Order of two Bloch levels at Γ in a face-centred orthorhombic lattice with space group Fdd2

A particle in the infinite continuum has H = −∇² + V, with

V = −2 C₁ − 2.5 C₂
C₁ = cos(x + y) sin z − cos(x − y) cos z
C₂ = sin 2x sin 2y sin 2z

The coordinates are the phases bᵢ·r of the conventional cell's reciprocal basis, so ∇² = ∂x² + 1.5∂y² + 2∂z², with energies in units of ħ²b₁²/2m. Reciprocal vectors G = (h, j, l) have integer entries that are all even or all odd, and |G|² = h² + 1.5j² + 2l².

At Bloch vector k = (0, 0, 0), sector A is even under (x, y, z) → (−x + π/2, y + π/2, z + π/2), and odd under (x + π/2, −y + π/2, z + π/2). Sector B is odd under (−x + π/2, y + π/2, z + π/2) and (x + π/2, −y + π/2, z + π/2). Bound their lowest levels, E_A and E_B, and Δ = E_B − E_A.

Bounds are rounded outwards (lower ones down, upper ones up), and each term in a sum's upper bound is rounded up. Percentages and bounds on Δ come from the printed numbers.

Term by term V ≥ −(2×2 + 2.5×1) = −6.5, and subdividing the cell proves V ≥ v = −4.17.

Sector A has symmetrized waves of kinetic energy 4, 4.5, 4.5, …, of which five are needed.

function | kinetic energy t | mean square
f₁ = sin 2x | 4 | 1/2
f₂ = sin(x + y) cos z − sin(x − y) sin z | 4.5 | 1/2
f₃ = sin(3x + y) sin z − sin(3x − y) cos z | 12.5 | 1/2
f₄ = sin 2y sin 2z | 14 | 1/4
f₅ = cos 4x sin 2y sin 2z | 30 | 1/8

C₁f₁ = −(1/2) f₂ + (1/2) f₃
C₂f₁ = (1/2) f₄ − (1/2) f₅
Vf₁ = f₂ − f₃ − 1.25 f₄ + 1.25 f₅

So f₁ has energy θ = 4, and squared couplings (after normalization) w₂ = 1² = 1, w₃ = 1² = 1, w₄ = 1.25²/2 = 0.78125 and w₅ = 1.25²/4 = 0.390625. W = V − v is nonnegative with mean 4.17 in f₁, so Cauchy–Schwarz gives W ≥ |Wf₁⟩⟨Wf₁|/⟨f₁, Wf₁⟩ (Aronszajn). This rank-one term lifts the lowest level of −∇² + v from −0.17 to at least E, for any E between that and the next level, 0.33, at which Σ w/(t + v − E) ≤ 4.17²/(E + 0.17) − 4.17. At E = 0.29 the left side is 1/0.04 + 1/8.04 + 0.78125/9.54 + 0.390625/25.54 ≤ 25.000 + 0.125 + 0.082 + 0.016 = 25.223 and the right is at least 33.631, so E_A ≥ 0.29. V averages 0 in f₂, so f₁ + u f₂ has energy (4 + 2 u + 4.5 u²)/(1 + u²), and u = −0.78 gives E_A ≤ 3.22.

Sector B starts at t = 4, 4.5, 4.5, …, of which four are needed.

function | t | mean square
g₁ = cos 2x | 4 | 1/2
g₂ = cos(x + y) cos z − cos(x − y) sin z | 4.5 | 1/2
g₃ = cos(3x + y) sin z − cos(3x − y) cos z | 12.5 | 1/2
g₄ = sin 4x sin 2y sin 2z | 30 | 1/8

C₁g₁ = −(1/2) g₂ + (1/2) g₃
C₂g₁ = (1/2) g₄
Vg₁ = g₂ − g₃ − 1.25 g₄

Here θ = 4, and w₂ = 1² = 1, w₃ = 1² = 1 and w₄ = 1.25²/4 = 0.390625. Now W has mean 4.17, and E = 0.29 lies between −0.17 and 0.33. The sum is 1/0.04 + 1/8.04 + 0.390625/25.54 ≤ 25.000 + 0.125 + 0.016 = 25.141, against 4.17²/0.46 − 4.17 ≥ 33.631, so E_B ≥ 0.29. V averages 0 in g₂, so g₁ + u g₂ has energy (4 + 2 u + 4.5 u²)/(1 + u²), and u = −0.78 gives E_B ≤ 3.22.

So far −2.93 ≤ Δ ≤ 2.93, which leaves the order open. Now let P project on a sector's n functions of least kinetic energy, listed above or not. Ritz's upper bound ignores the rest. Schur's lower bound keeps the couplings to them, but lowers V to −4.17 among them. Aronszajn's lowers W = V + 4.17 ≥ 0 to WP(PWP)⁻¹PW, and also bounds the second level, which Temple's inequality needs.

sector | n | Ritz (upper) | Schur | Aronszajn | Temple | (upper − best lower)/splitting | time
A | 1 | 4.00 | 0.06 | 0.29 | no bound | 2681% | 4 ms
A | 3 | 3.20 | 2.89 | 2.92 | 0.96 | 202% | 4 ms
A | 8 | 3.037 | 2.990 | 2.992 | 2.459 | 33% | 4 ms
A | 18 | 3.018 | 2.998 | 2.998 | 2.677 | 14% | 5 ms
A | 41 | 3.00065 | 3.00049 | 3.00050 | 2.99549 | 0.11% | 9 ms
A | 94 | 3.0005123 | 3.0005102 | 3.0005102 | 3.0003931 | 0.0015% | 23 ms
B | 1 | 4.00 | 0.06 | 0.29 | no bound | 2681% | 4 ms
B | 3 | 3.20 | 1.37 | 1.64 | no bound | 1127% | 5 ms
B | 7 | 2.95 | 2.81 | 2.82 | 1.89 | 94% | 4 ms
B | 16 | 2.878 | 2.859 | 2.860 | 2.522 | 13% | 6 ms
B | 36 | 2.8640 | 2.8619 | 2.8619 | 2.8067 | 1.5% | 9 ms
B | 81 | 2.8621367 | 2.8621316 | 2.8621316 | 2.8618479 | 0.0037% | 21 ms
B | 179 | 2.86213192 | 2.86213187 | 2.86213187 | 2.86212843 | 3.6×10⁻⁵% | 78 ms

Hence −0.13838043 ≤ Δ ≤ −0.13837828, and B is lower. Among all the levels at this k (uncertified), E_A is band 3 and E_B is band 2.

First-order perturbation theory gives Δ = 0, missing the splitting. Second order gives 4 − 1/0.5 − 1/8.5 − 0.78125/10 − 0.390625/26 ≈ 1.7892 for A, which is provably too low, by about 875% of |Δ|. For B it gives 4 − 1/0.5 − 1/8.5 − 0.390625/26 ≈ 1.8673, which is provably too low, by about 719% of |Δ|.

Against E_B ≈ 2.8621, at n = 7 the Ritz value, 2.9415, is 0.0794 too high and the Schur bound, 2.8197, is 0.0424 too low. The omitted part of the state has mean kinetic energy 15 and mean potential −0.4 (uncertified), where the bound assumes −4.17. Giving every omitted function the least of their kinetic energies, 12.5, makes the Schur bound 2.7413, which multiplies its error by 2.8. Using the floor −6.5 instead makes the Schur bound 2.7507, which multiplies its error by 2.6.